Superlattice of three kinds of layer, with ε₁, ε₂, ε₃, ε₄, ε₅, ε₆, ε₇ and ε₈

An infinite stack has layers of kinds A, B and C. A bracket is 1 if the layers that end at i match it, forwards or backwards, and 0 otherwise, where a dot matches any layer. The energy is the sum over i of w = ε₁[C] + ε₂[AB] + ε₃[AC] + ε₄[BC] + ε₅[A.B] + ε₆[ABA] + ε₇[BAC] + ε₈[C.C]. Bound the least energy per layer, E₀, over all sequences, for (ε₁, ε₂, ε₃, ε₄, ε₅, ε₆, ε₇, ε₈) = (−2, −1, −2, 2, −1, 1, −2, 1), (−2, 3, 3, 1, 1, 1, 2, 2) and (−1, 2, −2, −2, −1, −1, 2, 1).

A sequence is a walk v → v′ on 9 states, the last two symbols, and w(x) is the cost of appending x. For any function u, u(v′) − u(v) telescopes, so E₀ ≥ min [w + u(v′) − u(v)] over all steps. Any cycle's mean cost is an upper bound, and the best u reaches the minimum mean cycle.

For (−2, −1, −2, 2, −1, 1, −2, 1), no step is cheaper than appending C to BA, so E₀ ≥ −2 − 2 − 2 = −6. Let fₖ(v) = min [w + fₖ₋₁(v′)], with f₀ = 0, be the least cost of k steps from v.

v | w(A) | w(B) | w(C) | f₁ | f₂ | f₃ | f₄ | f₅
AA | 0 | −2 | −4 | −4 | −6 | −9 | −11 | −15
AB | 0 | −1 | 0 | −1 | −6 | −9 | −11 | −14
AC | −2 | 1 | −2 | −2 | −5 | −7 | −11 | −14
BA | −1 | −1 | −6 | −6 | −8 | −11 | −13 | −17
BB | −2 | 0 | 0 | −2 | −8 | −10 | −13 | −15
BC | −3 | 2 | −2 | −3 | −6 | −8 | −12 | −15
CA | 0 | −3 | −3 | −3 | −5 | −9 | −12 | −14
CB | −1 | 0 | 1 | −1 | −7 | −9 | −12 | −14
CC | −2 | 2 | −1 | −2 | −5 | −7 | −11 | −14

Cutting the walk into free pieces of k steps gives E₀ ≥ min fₖ/k = −6, −4, −11/3, −13/4, −17/5. Karp's algorithm finds the cycle (ABBAC), which gives E₀ ≤ −14/5, leaving gaps of 74%, 28%, 20%, 10%, 14%. Gaps are relative to the full range of the energy per layer, from the minimum to the maximum mean cycle, 43/10. Take u = min [fₖ + (14/5)k] over k = 0 to 5. Then no excess Δ = w + u(v′) − u(v) + 14/5 is negative:

v | u | Δ(A) | Δ(B) | Δ(C)
AA | −6/5 | 14/5 | 7/5 | 0
AB | −3/5 | 1/5 | 0 | 12/5
AC | 0 | 0 | 12/5 | 4/5
BA | −16/5 | 19/5 | 22/5 | 0
BB | −12/5 | 0 | 14/5 | 21/5
BC | −1 | 0 | 22/5 | 9/5
CA | −4/5 | 12/5 | 0 | 3/5
CB | −7/5 | 0 | 9/5 | 21/5
CC | 0 | 0 | 17/5 | 9/5

Δ vanishes along AC → CA → AB → BB → BA → AC, which repeats (ABBAC), so E₀ = (ε₁ + 2ε₂ + 2ε₃ + 2ε₅ + 2ε₇)/5 = −14/5. No other cycle ties. A cheapest fault, …(ABBAC) ABAC (ABBAC)…, pays 1/5 on AB → BA. Now vary ε₂ alone. As E₀ is concave, certificates at the crossings and limits (not shown) prove the whole table.

a ground state | E₀ | range
(AB) | (1 + 2ε₂)/2 | ε₂ ≤ −11/2
(ABAC) | (2ε₂ − 9)/4 | −11/2 ≤ ε₂ ≤ −3/2
(ABBAC) | (2ε₂ − 12)/5 | −3/2 ≤ ε₂ ≤ −1/4
(AC) | −5/2 | ε₂ ≥ −1/4

For (−2, 3, 3, 1, 1, 1, 2, 2), no step is cheaper than appending C to AC, so E₀ ≥ −2.

v | w(A) | w(B) | w(C) | f₁ | f₂ | f₃ | f₄
AA | 0 | 4 | 1 | 0 | −1 | −1 | −1
AB | 4 | 1 | −1 | −1 | −3 | −3 | −3
AC | 3 | 2 | −2 | −2 | −2 | −2 | −2
BA | 1 | 3 | 3 | 1 | 1 | 0 | 0
BB | 4 | 0 | −1 | −1 | −3 | −3 | −3
BC | 4 | 1 | −2 | −2 | −2 | −2 | −2
CA | 0 | 5 | 3 | 0 | 0 | −1 | −1
CB | 3 | 0 | 1 | 0 | −1 | −3 | −3
CC | 3 | 1 | 0 | 0 | 0 | 0 | −2

So E₀ ≥ min fₖ/k = −2, −3/2, −1, −3/4. Karp's algorithm finds the cycle (BBCC), which gives E₀ ≤ −1/2, leaving gaps of 35%, 24%, 12%, 5.9%. Gaps are relative to the full range, 17/4. Take u = min [fₖ + (1/2)k] over k = 0 to 4. Then no excess Δ = w + u(v′) − u(v) + 1/2 is negative:

v | u | Δ(A) | Δ(B) | Δ(C)
AA | 0 | 1/2 | 5/2 | 0
AB | −2 | 13/2 | 3/2 | 0
AC | −3/2 | 5 | 5/2 | 0
BA | 0 | 3/2 | 3/2 | 2
BB | −2 | 13/2 | 1/2 | 0
BC | −3/2 | 6 | 3/2 | 0
CA | 0 | 1/2 | 7/2 | 2
CB | −3/2 | 5 | 0 | 3/2
CC | 0 | 7/2 | 0 | 1/2

Δ vanishes along CC → CB → BB → BC → CC, which repeats (BBCC), so E₀ = (ε₁ + ε₄)/2 = −1/2. No other cycle ties. A cheapest fault, …(BBCC) C (BBCC)…, pays 1/2 on CC → CC. Now vary ε₇ alone.

a ground state | E₀ | range
(ABAC) | (11 + 2ε₇)/4 | ε₇ ≤ −19/2
(ABACC) | (9 + 2ε₇)/5 | −19/2 ≤ ε₇ ≤ −7
(ABCC) | (3 + ε₇)/4 | −7 ≤ ε₇ ≤ −5
(BBCC) | −1/2 | ε₇ ≥ −5

For (−1, 2, −2, −2, −1, −1, 2, 1), no step is cheaper than appending C to AA, so E₀ ≥ −1 − 2 = −3.

v | w(A) | w(B) | w(C) | f₁ | f₂ | f₃ | f₄
AA | 0 | 1 | −3 | −3 | −6 | −8 | −11
AB | 1 | −1 | −3 | −3 | −6 | −8 | −11
AC | −2 | −3 | −1 | −3 | −5 | −8 | −10
BA | −1 | 2 | −1 | −1 | −4 | −7 | −9
BB | 1 | 0 | −3 | −3 | −6 | −8 | −11
BC | −3 | −2 | −1 | −3 | −5 | −8 | −10
CA | 0 | 4 | −2 | −2 | −5 | −7 | −10
CB | 2 | 0 | −2 | −2 | −5 | −7 | −10
CC | −2 | −2 | 0 | −2 | −4 | −7 | −9

So E₀ ≥ min fₖ/k = −3, −3, −8/3, −11/4. Karp's algorithm finds the cycle (ACBC), which gives E₀ ≤ −5/2, leaving gaps of 13%, 13%, 4.2%, 6.3%. Gaps are relative to the full range, 4. Take u = min [fₖ + (5/2)k] over k = 0 to 4. Then no excess Δ = w + u(v′) − u(v) + 5/2 is negative:

v | u | Δ(A) | Δ(B) | Δ(C)
AA | −1 | 5/2 | 7/2 | 0
AB | −1 | 9/2 | 3/2 | 0
AC | −1/2 | 1 | 0 | 2
BA | 0 | 1/2 | 7/2 | 1
BB | −1 | 9/2 | 5/2 | 0
BC | −1/2 | 0 | 1 | 2
CA | 0 | 3/2 | 11/2 | 0
CB | 0 | 9/2 | 3/2 | 0
CC | 0 | 1/2 | 1/2 | 5/2

Δ vanishes along BC → CA → AC → CB → BC, which repeats (ACBC), so E₀ = (ε₁ + ε₃ + ε₄ + ε₅ + ε₈)/2 = −5/2. No other cycle ties. A cheapest fault, …(ACBC) BC (ACBC)…, pays 1 on BC → CB. Now vary ε₃ alone.

a ground state | E₀ | range
(AC) | ε₃ | ε₃ ≤ −3
(ACBC) | (ε₃ − 3)/2 | −3 ≤ ε₃ ≤ −1
(BC) | −2 | ε₃ ≥ −1